Do 4fδ and 5gσ cross in NeN¹⁶⁺?

An electron in ℝ³ has H = −½Δ − 10/r_A − 7/r_B in atomic units, with A and B fixed R apart. In ξ = (r_A+r_B)/R and η = (r_B−r_A)/R, the level 4fδ has axial angular momentum m = 2, no node in ξ and one node in η, and 5gσ has m = 0, no node in ξ and 4 nodes in η (the names are those of the united atom). Are their energies E(R) ever equal?

Bounds are rounded outwards (lower ones down, upper ones up). The column "apart by at least" and the percentage come from the printed bounds.

4fδ starts from charge 17's 4f as −289/32. 3dδ and 4fδ never cross, so at large R they end at −50/9 (n = 3 on A) and −25/8 (n = 4 on A), 4fδ with parabolic numbers n₁ = 0, n₂ = 1. There it is about −25/8 − 7/R − 21/(5R²).
5gσ starts from charge 17's 5g as −289/50 − 0.4671R². 1sσ, 2pσ, 3dσ, 4fσ and 5gσ never cross, so at large R they end at −50 (n = 1 on A), −49/2 (n = 1 on B), −25/2 (n = 2 on A), −49/8 (n = 2 on B) and −50/9 (n = 3 on A), 5gσ with parabolic numbers n₁ = 0, n₂ = 2. There it is about −50/9 − 7/R − 63/(10R²).
These series put 4fδ lower at small R and 5gσ lower at large R.

With E = −2p²/R², 2r_Ar_B(H−E) is the sum of X = −∂(ξ²−1)∂ + m²/(ξ²−1) + p²(ξ²−1) − 17Rξ on ξ > 1 and Y = −∂(1−η²)∂ + m²/(1−η²) + p²(1−η²) − 3Rη on |η| < 1. 4fδ pairs X's lowest eigenvalue α with Y's second β, and 5gσ the lowest with the fifth. As α + β grows with p and vanishes at the level, a level is above a trial energy exactly when its α + β > 0 there. On Laguerre and Legendre series, X and Y are diagonal plus a sum of squares. Dropping the squares beyond a cut gives exact floors under α and β, and zeroing the coefficients beyond it gives ceilings.
At R = 1.3 and p = 2.5, 4fδ has α ≤ −18.7 and β ≤ 16.3, so α + β ≤ −2.4; 5gσ has α ≥ −22.6 and β ≥ 23.2, so α + β ≥ 0.6. So 4fδ < −2(2.5/1.3)² < 5gσ.
At R = 2 and p = 4, 4fδ has α ≥ −21 and β ≥ 23, so α + β ≥ 2; 5gσ has α ≤ −30 and β ≤ 29, so α + β ≤ −1. So 5gσ < −2(4/2)² < 4fδ.
Hence they cross between 1.3 and 2. At 2, cuts at N Laguerre and L Legendre terms give:
N | L | 5gσ | 4fδ | apart by at least | time
2 | 6 | [−10.7, −8.3] | [−7.4, −7.3] | 0.9 | 10 ms
2 | 8 | [−9.07, −8.77] | [−7.39, −7.34] | 1.38 | 20 ms
3 | 10 | [−8.81, −8.80] | [−7.36, −7.35] | 1.44 | 20 ms

Bisecting [1.3, 2], with cuts that enclose each level to 1/30 of their difference before rounding:
R | 4fδ | 5gσ | lower | N, L (each the larger of the two levels')
1.6 | [−7.912, −7.909] | [−7.957, −7.955] | 5gσ | 4, 9
1.5 | [−8.05, −8.04] | [−7.67, −7.65] | 4fδ | 3, 9
1.55 | [−7.98, −7.97] | [−7.81, −7.80] | 4fδ | 4, 9
1.58 | [−7.938, −7.937] | [−7.898, −7.896] | 4fδ | 4, 9
1.59 | [−7.9235, −7.9234] | [−7.9263, −7.9262] | 5gσ | 4, 11
1.585 | [−7.931, −7.930] | [−7.912, −7.911] | 4fδ | 4, 10
A crossing lies in [1.585, 1.59], a range of 0.32%. The product RE falls as R grows, by the virial theorem, so the energy there is between 1.59×(−7.9235)/1.585 ≥ −7.949 and 1.585×(−7.9302)/1.59 ≤ −7.905, using long cuts for 4fδ's floor at 1.59 and its ceiling at 1.585.

There, uncertified, 4fδ has kinetic energy 5.76, ⟨ξ⟩ = 1.66 and ⟨η⟩ = −0.11 in its eigenfunctions of X and Y, and 5gσ has 12.61, 1.33 and −0.05, so the slopes differ by 6.85/1.59 ≈ 4.3.

Since RE falls, on a stretch [x, y] the difference 4fδ − 5gσ is at least (y × 4fδ's floor at y − x × 5gσ's ceiling at x)/y:
on [2.9, 4], (2.9×8.8 − 4×5.3)/4 ≥ 1.08;
on [2.38, 2.9], (2.38×9 − 2.9×6.3)/2.9 ≥ 1.08;
on [2, 2.38], (2×8.8 − 2.38×6.9)/2.38 ≥ 0.494.
That excludes a crossing from 2 to 4.